A moment bootstrap for the Hubbard model on the zigzag ladder at n = 5/3

Spin-½ electrons move on an infinite one-dimensional lattice. The bonds are of two types:
  α (first neighbours): j–(j+1), with t = 1
  β (second neighbours): j–(j+2), with t = −0.5
Each site has four bonds.

  H = −Σ_bonds t T_ij + Σ_sites U d_i,

with T_ij = Σ_σ (c†_iσ c_jσ + h.c.), n_i = n_i↑ + n_i↓ and d_i = n_i↑ n_i↓. Here U = 8. There are n = 5/3 electrons per site, and e is the ground-state energy per site. Which families of operators raise the lower bound on e most?

Bounds on e are rounded outwards (lower ones down, upper ones up). Gaps and percentages come from the rounded bounds.

For any operators O_a, the matrix ⟨O_a† O_b⟩ is positive semidefinite. The expectation values (moments) of a ground state averaged over the symmetries of H obey this. So the least energy of all symmetric moments that do, and that have the given density, is a lower bound, which a sum of squares certifies. The equation of motion
  [c_2↑, H] = 0.5 [c_0↑ + c_4↑] − [c_1↑ + c_3↑] + 8 n_2↓ c_2↑
suggests which O to try.

Positive density matrices on single bonds, kept throughout, give e ≥ 4.33333. At that optimum the amplitudes g = ⟨c†_i↑ c_j↑⟩ around a site have Σg² = 4 × 0.1667² ≈ 0.111, within Pauli's limit ⟨n↑⟩(1 − ⟨n↑⟩) = 0.833 × 0.167 ≈ 0.139. Operators are taken from windows: those of radius 0 to 2, counted in bonds, around the sites 0 2 hold 2, 7 and 11 sites. Taking as O every c_i and c†_i in the largest window gives 4.40070. That optimum has Σg² = 2 × 0.16099² + 2 × 0.14434² ≈ 0.094. The site is empty, spin up, spin down or doubly occupied with probabilities 0, 0.1665, 0.1665 and 0.667, for which Cauchy–Schwarz allows 0.1665(√0 + √0.667)² ≈ 0.111. Adding b_iσ = (2n_i,−σ − 1)c_iσ gives 4.43624. With windows of radius 0, 1 and 2 this bound is 4.33333, 4.41922 and 4.43624.

Upper bounds come from trial states. Uncorrelated sites, filled at random so as to minimize just the on-site terms, have energy 16/3. A Hartree–Fock state with no appreciable local spins and about equal densities on all sites gives e ≤ 4.64328. Matrix-product states of bond dimension 16, 40 and 100 give e ≤ 4.52535, 4.52293 and 4.52247. A gap is the distance from a lower bound to 4.52247, relative to the energy 16/3 − 4.52247 ≈ 0.81086 gained over the uncorrelated sites.

Each round now tries every remaining family and keeps the best. One-site operators fill the window of radius 2, and the others that of radius 1, which has 11 bonds. Here a pair i, j is a bond; a triple i, j, k is any three connected sites; l is two bonds from i; ñ_i = n_i − 1; S is the spin. Adjoints and all spin components are included. The 4-site ρ is the density matrix of the sites 0 1 2 3. A ground state also has ⟨[H, O]⟩ = 0, which is tried for number-conserving O of low degree whose equation needs no new moments. Trials above a size limit were skipped. Each entry is the rise of the rounded lower bound, in percent of the distance 0.08623 from 4.43624 to the upper bound, and 0 stands for anything under 0.05.
family | new moments at first | round 1 | round 2 | round 3 | round 4 | round 5 | round 6
{n_i, n_i², S_i, c†_i c_j} | 120 | 41.3 | 0.9 | 0.4 | 0.1 | 0.1 | 0.1
{c_i c_i, c_i c_j} | 50 | 7.9 | 0 | 0.1 | 0.1 | 0 | 0.2
ñ_i c_j | 95 | 53.9 | 1.5 | 0.6 | 0.7 | 0.6 | kept
S_i c_j | 127 | 63.6 | kept | kept | kept | kept | kept
c†_i c_j c_j | 99 | 0.7 | 1.7 | kept | kept | kept | kept
S_i b_j | 127 | 54.4 | 1.3 | 0.9 | 0.8 | kept | kept
ñ_i ñ_j c_k | 533 | 0 | 0.1 | 0.1 | 0.1 | not tried | not tried
c_i c_j c_k | 223 | 0 | 0 | 0 | 0 | 0 | 0.1
c_i c_l | 20 | 0 | 0 | 0 | 0 | 0 | 0
ñ_i c_l | 76 | 4.1 | 0 | 0.1 | 0.2 | 0.2 | 0.9
S_i c_l | 96 | 9.3 | 1.7 | 1.4 | kept | kept | kept
4-site ρ | 451 | 38.9 | 1.7 | 0.8 | 0.5 | 0.3 | 0.7
⟨[H, O]⟩ = 0 | 0 | no equations | no equations | 0.1 | 0 | 0 | 0.2
Once S_i c_j is in, the gain from c†_i c_j c_j grows from 0.7% to 1.7%. Once ñ_i c_j is in, the gain from ñ_i c_l grows from 0.2% to 0.9%. Most of what S_i b_j offered in round 1 is also supplied by S_i c_j. Most of what ñ_i c_j offered in round 1 is also supplied by S_i c_j.

In the ladder each row adds to those above it. The last columns are some uncertified means at one optimum. Sums and limits use their unrounded values.
added | moments | largest matrix | seconds for this solve alone | lower bound | gap | d_i | T_ij on α | T_ij on β | S_i·S_j on α | S_i·S_j on β | Σg² | its Cauchy–Schwarz limit
bonds only | 18 | 4 | <0.1 | 4.33333 | 23% | 0.667 | 0.667 | −0.667 | 0.000 | 0.000 | 0.111 | 0.111
c_i | 26 | 11 | <0.1 | 4.40070 | 15% | 0.667 | 0.644 | −0.577 | −0.002 | −0.008 | 0.094 | 0.111
b_i | 42 | 22 | <0.1 | 4.43624 | 11% | 0.667 | 0.632 | −0.534 | −0.013 | −0.052 | 0.086 | 0.115
S_i c_j | 169 | 44 | 0.2 | 4.49112 | 3.9% | 0.671 | 0.613 | −0.522 | −0.028 | −0.028 | 0.081 | 0.127
c†_i c_j c_j | 317 | 66 | 0.3 | 4.49259 | 3.7% | 0.671 | 0.612 | −0.524 | −0.029 | −0.029 | 0.081 | 0.127
S_i c_l | 465 | 80 | 0.7 | 4.49382 | 3.5% | 0.671 | 0.612 | −0.525 | −0.031 | −0.033 | 0.081 | 0.127
S_i b_j | 799 | 102 | 2 | 4.49447 | 3.5% | 0.671 | 0.612 | −0.526 | −0.032 | −0.034 | 0.081 | 0.127
ñ_i c_j | 1077 | 124 | 3 | 4.49500 | 3.4% | 0.671 | 0.612 | −0.526 | −0.032 | −0.034 | 0.081 | 0.128
ñ_i c_l | 1247 | 138 | 4 | 4.49577 | 3.3% | 0.671 | 0.612 | −0.527 | −0.033 | −0.035 | 0.082 | 0.128

From the bound 4.49577 after round 6, leaving out c_i costs 0.00692; S_i c_j costs 0.00324; S_i c_l costs 0.00133; ñ_i c_j costs 0.00114; b_i costs 0.00084; ñ_i c_l costs 0.00077; S_i b_j costs 0.00058; c†_i c_j c_j costs 0.00054.

The gap 0.02670 of the best bound splits among the terms of H by the difference of their uncertified means:
term | coefficient per site | mean in the bound | in the best trial state | part of the gap
d_i | 8 | 0.6714 | 0.6720 | 0.005
T_ij on α bonds | −1 | 0.6118 | 0.6014 | 0.010
T_ij on β bonds | 0.5 | −0.5271 | −0.5038 | 0.012

Result: 4.49577 ≤ e ≤ 4.52247, a gap of 3.3%. The best mean-field energy found, 4.64328, is too high by 0.12081 to 0.14751.